10 bosons with linear and harmonic forces in 3D

In the 3D continuum (ħ = 1), 10 bosons have H = Σ pᵢ²/2 + Σ (rᵢⱼ + rᵢⱼ²/10), with 45 pairs. Bound the lowest energy E at zero total momentum.

Final and intermediate bounds are rounded outwards (lower ones down, upper ones up), with their coefficients rounded in the safe direction. Gaps come from the printed numbers.

1. Hall and Post's identity. At zero total momentum Σ pᵢ² = Σ (pᵢ − pⱼ)²/10, so H is 1/5 of a sum over pairs of h = −∇² + 5r + r²/2.

2. A Coulomb envelope. Positive powers of r are convex in 1/r, so they lie above their tangents, and −∇² − g/r ≥ −g²/(2ℓ + 2)² at angular momentum ℓ.
Touching at r = 0.7, h ≥ −∇² + 7.735 − 2.793/r ≥ 7.735 − 2.793²/4 ≥ 5.784.
So E ≥ 9·5.784 ≥ 52.05.

3. Local energies. If φu > 0 and Q = r(h − ε)(φu)/φ ≥ 0, then h ≥ ε at that angular momentum, by Barta's inequality. The polynomial u is the series solution of Q = 0, cut off and rounded down.
ε = 6.9, φ = exp(−1.7r − 0.28r²): Q = −ru″ − (2 − 3.4r − 1.12r²)u′ + (3.4 − 8.11r + 3.096r² + 0.1864r³)u.
Then u = 1 + 1.7r gives Q ≥ 3.45r − 8.79r² + 5.44r³ + 0.316r⁴ ≥ r(r − 0.76)²(5.92 + 0.316r), term by term.
ε = 7.14, φ = exp(−2.3r − 0.28r²): Q = −ru″ − (2 − 4.6r − 1.12r²)u′ + (4.6 − 10.75r + 2.424r² + 0.1864r³)u.
Then u = 1 + 2.3r + 1.73r² gives Q ≥ 0.03r + 4.149r² − 8.961r³ + 4.622r⁴ + 0.3224r⁵ ≥ r²(r − 0.89)²(5.19 + 0.3224r), term by term.
ε = 7.21, φ = exp(−2.8r − 0.28r²): Q = −ru″ − (2 − 5.6r − 1.12r²)u′ + (5.6 − 13.37r + 1.864r² + 0.1864r³)u.
Then u = 1 + 2.8r + 2.99r² + 1.48r³ gives Q ≥ 0.05r + 0.036r² + 5.278r³ − 8.720r⁴ + 3.316r⁵ + 0.2758r⁶ ≥ r³(r − 1.15)²(3.950 + 0.2758r), term by term.
ε = 7.274, φ = exp(−3.1r − 0.28r²): Q = −ru″ − (2 − 6.2r − 1.12r²)u′ + (6.2 − 15.204r + 1.528r² + 0.1864r³)u.
Then u = 1 + 3.1r + 3.872r² + 2.490r³ + 0.8239r⁴ gives Q ≥ 0.004r + 0.0068r² + 0.000592r³ + 2.5435r⁴ − 4.3091r⁵ + 1.7230r⁶ + 0.15357r⁷ ≥ r⁴(r − 1.1)²(2.06 + 0.15357r), term by term.
The first polynomial gives E ≥ 9·6.9 = 62.1, and the last E ≥ 9·7.274 ≥ 65.46.

4. A trial state. With all 10 in exp(−r²/2), the relative motion has the oscillator energy 27/2, half of it kinetic, and Σ⟨rᵢⱼ⟩ = 45·2√(2/π) ≤ 71.810 and Σ⟨rᵢⱼ²⟩ = 45·3 = 135.

5. The upper bound. Stretching that state by t gives ⟨H⟩ ≤ 27/(4t²) + 71.81t + 27t²/2. At t = 0.54, E ≤ 65.87.

Result: 65.46 ≤ E ≤ 65.87. Relative to the trial state's kinetic energy, (27/4)/0.54² ≈ 23.1, the gaps are 59.8% (Coulomb envelope), 16.3% (first polynomial) and 1.8% (last polynomial). The pair's numerical solution, which guided each ε, would give 65.73 (uncertified).

Second case. 10 bosons have H = Σ pᵢ²/2 + Σ (rᵢⱼ + rᵢⱼ²), with 45 pairs.

1. Hall and Post's identity. At zero total momentum Σ pᵢ² = Σ (pᵢ − pⱼ)²/10, so H is 1/5 of a sum over pairs of h = −∇² + 5r + 5r².

2. A Coulomb envelope.
Touching at r = 0.57, h ≥ −∇² + 10.5735 − 3.47643/r ≥ 10.5735 − 3.47643²/4 ≥ 7.552.
So E ≥ 9·7.552 ≥ 67.96.

3. Local energies.
ε = 9.8, φ = exp(−1.4r − 0.89r²): Q = −ru″ − (2 − 2.8r − 3.56r²)u′ + (2.8 − 6.42r + 0.016r² + 1.8316r³)u.
Then u = 1 + 1.4r gives Q ≥ 1.42r − 3.99r² + 1.85r³ + 2.56r⁴ ≥ r(r − 0.52)²(4.51 + 2.56r), term by term.
ε = 10.09, φ = exp(−2.1r − 0.89r²): Q = −ru″ − (2 − 4.2r − 3.56r²)u′ + (4.2 − 9.16r − 2.476r² + 1.8316r³)u.
Then u = 1 + 2.1r + 1.41r² gives Q ≥ 0.02r + 3.53r² − 6.245r³ + 0.3552r⁴ + 2.582r⁵ ≥ r²(r − 0.854)²(4.765 + 2.582r), term by term.
ε = 10.19, φ = exp(−2.5r − 0.89r²): Q = −ru″ − (2 − 5r − 3.56r²)u′ + (5 − 11.1r − 3.9r² + 1.8316r³)u.
Then u = 1 + 2.5r + 2.316r² + 0.9991r³ gives Q ≥ 0.004r + 0.0008r² + 2.8459r³ − 4.8731r⁴ + 0.34549r⁵ + 1.8299r⁶ ≥ r³(r − 0.882)²(3.573 + 1.8299r), term by term.
ε = 10.223, φ = exp(−2.8r − 0.89r²): Q = −ru″ − (2 − 5.6r − 3.56r²)u′ + (5.6 − 12.723r − 4.968r² + 1.8316r³)u.
Then u = 1 + 2.8r + 3.106r² + 1.796r³ + 0.5374r⁴ gives Q ≥ 0.001r + 0.0044r² + 0.000682r³ + 1.0758r⁴ − 2.4184r⁵ + 0.61975r⁶ + 0.98430r⁷ ≥ r⁴(r − 0.720)²(2.037 + 0.98430r), term by term.
The first polynomial gives E ≥ 9·9.8 = 88.2, and the last E ≥ 9·10.223 ≥ 92.00.

4. A trial state. As in the last case.

5. The upper bound. Stretching that state by t gives ⟨H⟩ ≤ 27/(4t²) + 71.81t + 135t². At t = 0.42, E ≤ 92.24.

Result: 92.00 ≤ E ≤ 92.24. Relative to the trial state's kinetic energy, (27/4)/0.42² ≈ 38.3, the gaps are 63.4% (Coulomb envelope), 10.5% (first polynomial) and 0.63% (last polynomial). The pair's numerical solution would give 92.19 (uncertified).